Four bosons in a triple well, in one dimension

Four bosons (ħ = m = 1) move in the continuum on the whole line, in the potential v(x) = −6/cosh²(x + 2.5) − 6/cosh²(x) − 6/cosh²(x − 2.5). They have the softened dipolar repulsion w(r) = 2/(r² + 0.5625)^(3/2). E is the lowest level, and E′ the second level.

Bounds, including those on v, orbital energies and Onsager's cost, are rounded outwards (lower ones down, upper ones up). Gaps come from the printed numbers.

Cutting the line at ±8 with Neumann conditions can only lower E, and v ≥ −0.001 outside. With one, two, three or four particles out there, their repulsion dropped and the rest bounded as below, the energy is at least −14.108 − 0.001 = −14.109, −9.660 − 2 × 0.001 = −9.662, −5.026 − 3 × 0.001 = −5.029 or −4 × 0.001 = −0.004. So a lower bound for |x| < 8 holds on the whole line, up to −14.109.

Inside the cuts, orbitals 1 to 7 have energies of at least −5.026, −4.768, −4.700, −3.080, −2.472, −1.825, −0.912. Dropping w gives E ≥ −4 × 5.026 = −20.104.

Onsager: w is positive definite, so the four particles with countercharges 0.7, 0.9 and 0.7 at −2.5, 0 and 2.5 have energy ≥ 0, self-terms included. In place of their repulsion, v gains 0.7w(|x + 2.5|) + 0.9w(|x|) + 0.7w(|x − 2.5|), at a cost of ½(4 + 0.7² + 0.9² + 0.7²)w(0) + 1.26w(2.5) + 0.49w(5) ≤ 13.874. The new levels inside the cuts give E ≥ −4 × 2.506 − 13.874 = −23.898, worse than dropping w.

A preliminary trial state gives E ≤ −16.39. Bazley's inequality w ≥ P[P(w + c)⁻¹P]⁻¹P − c holds for any projection P and shift c > 0. If P keeps the orbital products with energy under the cutoff −16.39 + 6c, all others stay at or above −16.39, and a finite matrix gives the bound. Projected singly, the pairs in the orbitals (1,1,1,1), even or odd under exchange, would trade means for harmonic means:
pair | number | ⟨w⟩ | 1/⟨1/(w + 0.2)⟩ − 0.2
(1,1) even | 6 | 2.072 | 0.683
First order is about −20.104 + 6 × 2.072 ≈ −7.672. The cutoff −15.19 keeps 62 states and gives −16.830. The best trial state's main configurations in the first eight orbitals have these uncertified weights.
orbitals | energy | in that matrix's lowest state | in the best trial state
(1,1,2,2) | −2 × 5.026 − 2 × 4.768 = −19.588 | 0.3276 | 0.3118
(1,1,1,3) | −3 × 5.026 − 4.700 = −19.778 | 0.2983 | 0.2722
(1,1,3,3) | −2 × 5.026 − 2 × 4.700 = −19.452 | 0.2201 | 0.1976
(1,1,1,1) | −4 × 5.026 = −20.104 | 0.0608 | 0.0550
(3,3,3,3) | −4 × 4.700 = −18.800 | 0.0254 | 0.0193
(1,2,2,7) | −5.026 − 2 × 4.768 − 0.912 = −15.474 | 0.0046 | 0.0152
(1,1,2,4) | −2 × 5.026 − 4.768 − 3.080 = −17.900 | 0.0147 | 0.0140
all others | – | 0.0485 | 0.1149

Rayleigh–Ritz with walls at ±8 gives upper bounds, and gaps are relative to w's effect, 3.57.
c | cutoff | Neumann states | lower | upper | gap | time
0.2 | −15.19 | 62 | −16.83 | −16.32 | 14% | 40 ms
0.5 | −13.39 | 158 | −16.65 | −16.48 | 4.8% | 50 ms
1 | −10.39 | 438 | −16.570 | −16.531 | 1.1% | 0.11 s
1.5 | −7.39 | 1080 | −16.551 | −16.536 | 0.42% | 0.56 s
So −16.551 ≤ E ≤ −16.536. Removing particles in turn leaves three particles in [−14.10748, −14.10740], costing 2.42852 to 2.44360, then two particles in [−9.65922, −9.65921], costing 4.44818 to 4.44827, then one particle in [−5.02502, −5.02501], costing 4.63419 to 4.63421.

The same method encloses the other states.
state | bound without w (inside the cuts) | main orbitals and weight | lower | upper | minus E
second level | −19.846 | (1,2,2,2), 56% | −16.152 | −16.132 | [0.384, 0.419]
third level | −19.778 | (1,2,2,3), 24% | −15.761 | −15.732 | [0.775, 0.819]

Other repulsions give:
w | E | E′ − E
0.2/(r² + 0.5625)^(3/2) | [−19.3701, −19.3673] | [0.2554, 0.2621]
0.5/(r² + 0.5625)^(3/2) | [−18.7975, −18.7889] | [0.3359, 0.3555]
1/(r² + 0.5625)^(3/2) | [−18.003, −17.958] | [0.313, 0.411]
3/(r² + 0.5625)^(3/2) | [−15.370, −15.359] | [0.396, 0.443]